Two-orbital bosons with pair exchange on the Laves graph at filling 1

Each site of the infinite Laves graph (the cubic (10,3)-a net) holds any number of bosons a and b, with n = n_a + n_b. A site has 3 neighbours.
H = −Σ_⟨ij⟩ K_ij + Σ u_i, with K_ij = a_i†a_j + b_i†b_j + h.c. and u = 11n(n − 1) − (a†² + b†²)(a² + b²).
Bound e, the lowest energy per site at mean density ⟨n⟩ = 1.

Bounds and percentage ranges are rounded outwards (lower ends down, upper ends up). Gaps and other percentages come from the printed numbers.

Anderson's bound writes H as a sum of overlapping cluster Hamiltonians h, each at least its lowest level. A chemical potential handles the density: replacing u by v = u − 1.2n shifts e by −1.2. Each h conserves N = Σ n, so small N can be diagonalized (levels at or near the minimum are rounded down, to certified floors). For the tail of large N, h is bounded by a sum of one-site floors, since ±K_ij ≤ n_i + n_j, and (a†² + b†²)(a² + b²) ≤ n² gives u ≥ −11n + 10n².
A bond has h = −K₁₂ + (1/3)(v₁ + v₂). On |b, b⟩, |a, b⟩, |a, a⟩, |b², 0⟩, |ab, 0⟩, |a², 0⟩ (symmetrized) it is [−0.8, 0, 0, −2, 0, 0; 0, −0.8, 0, 0, −2, 0; 0, 0, −0.8, 0, 0, −2; −2, 0, 0, 88/15, 0, −2/3; 0, −2, 0, 0, 98/15, 0; 0, 0, −2, −2/3, 0, 88/15]. For N = 0…2 the lowest levels are 0, −1.4, −1.4056. For whole n the floor is (10/3)n² − (76/15)n ≥ 5n − 6.8 on each end, so h ≥ 5N − 13.6, which is at least 1.4 from N = 3 on. So e ≥ 1.2 + 3/2 × (−1.4056) ≥ −0.909.

For the star of bonds around a site, let h be 0.79u − 6.3n at the centre, plus the mean of 0.21u − 0.21n − 1.5K over its 3 neighbours. For N = 0…7 the lowest levels are 0, −6.418, −6.763, −6.929, −6.9343, −6.061, −4.958, −3.56. For whole n the floor is 7.9n² − 16.49n ≥ 2n − 10.59 on the centre and 0.7n² − 1.34n ≥ 2n − 3.88 on each of 3 tips, so h ≥ 2N − 22.23, which is at least −6.23 from N = 8 on. The stars add up to H with u replaced by u − 6.51n, so e ≥ 6.51 − 6.9343 ≥ −0.425.

Trial states bound e from above. The best Gutzwiller product of one-site states that was found has n = 1. On-site energy 0 and hopping 0 give e ≤ 0.000. Products of clusters of 2 sites, holding 1/3 of the bonds, give −0.109. Those of 3 sites, holding 4/9 of the bonds, give −0.138. A pair gas starts from n = 1 everywhere, each site in its lowest state, with energy 0. Exciting a bond to the normalized first-order correction to its two sites costs Δ = 19.60, with matrix element τ = 1.990. Let ψ be the square root of a distribution that excites disjoint bonds with weight y² each, y = 0.097. As ψ ≥ 0 and no off-diagonal element of H is positive, other hops can be dropped, and a bond that is excited with probability w adds at most w(Δ − 2τ/y). The monomer–dimer recursion gives w ≥ 0.008989. With 3/2 bonds per site that adds at most −0.288, so e ≤ −0.288.

In the table, a cluster's bonds first have equal weights within a class, each with its share of its ends. Then each u, n and bond gets its own weight. The chemical potential is optimized for every entry. Sectors up to the listed N are certified one by one, on symmetric states, which hold the lowest level by Perron–Frobenius. A double star is a bond and every bond that touches it. Gaps from the reweighted bounds to −0.288 are relative to T = 0.553, the size of the retained hopping energy in the pair gas.
clusters | sites | N ≤ | states in the largest sector | e ≥ (equal) | e ≥ (reweighted) | gap | seconds
bonds | 2 | 18 | 670 | −0.909 | −0.909 | 112% | 0.2
pairs of adjacent bonds | 3 | 6 | 246 | −0.621 | −0.562 | 50% | 0.1
stars | 4 | 8 | 1324 | −0.489 | −0.425 | 25% | 0.4
double stars | 6 | 13 | 361760 | −0.445 | −0.366 | 14% | 560

Once averaged over the lattice's symmetries, a state has the same ⟨n⟩, ⟨u⟩ and ⟨K⟩ throughout each class, and reweighting exploits that. The optimum of the equally weighted double stars has these uncertified averages:
part | averages | its best share of the class's u or K
α: 2 sites of degree 3 | ⟨n⟩ = 1.00, ⟨u⟩ = 0.58 | 0.89
β: 4 sites of degree 1 | ⟨n⟩ = 1.00, ⟨u⟩ = 0.29 | 0.11
1 bond α–α | ⟨K⟩ = 0.44 | 0.36
4 bonds α–β | ⟨K⟩ = 0.64 | 0.64
After reweighting, ⟨u⟩ = 0.43 on sites and ⟨K⟩ = 0.53 on bonds. Leaving the weights of n, of u or of the bonds unoptimized gives −0.399, −0.434 or −0.401. With all weights free, also making equivalent sites agree on every P(n) up to n = 4 adds nothing visible. At the reweighted optimum (−0.366) the 6-site cluster has N = 6. Thus −0.366 ≤ e ≤ −0.288, and the Gutzwiller bound is too high by 52% to 67% of T.

With the hopping scaled by s, using reweighted stars:
s | e ≥ | Gutzwiller e ≤
1/4 | −0.022 | 0.000
1/2 | −0.093 | 0.000
3/4 | −0.224 | 0.000
5/4 | −0.700 | −0.030
3/2 | −1.049 | −0.232
2 | −1.934 | −0.963
As e is concave in s, the true hopping energy at s = 1 is at least (−1.049 + 0.288)/0.5 = −1.522 and at most (−0.288 + 0.093)/0.5 = −0.39.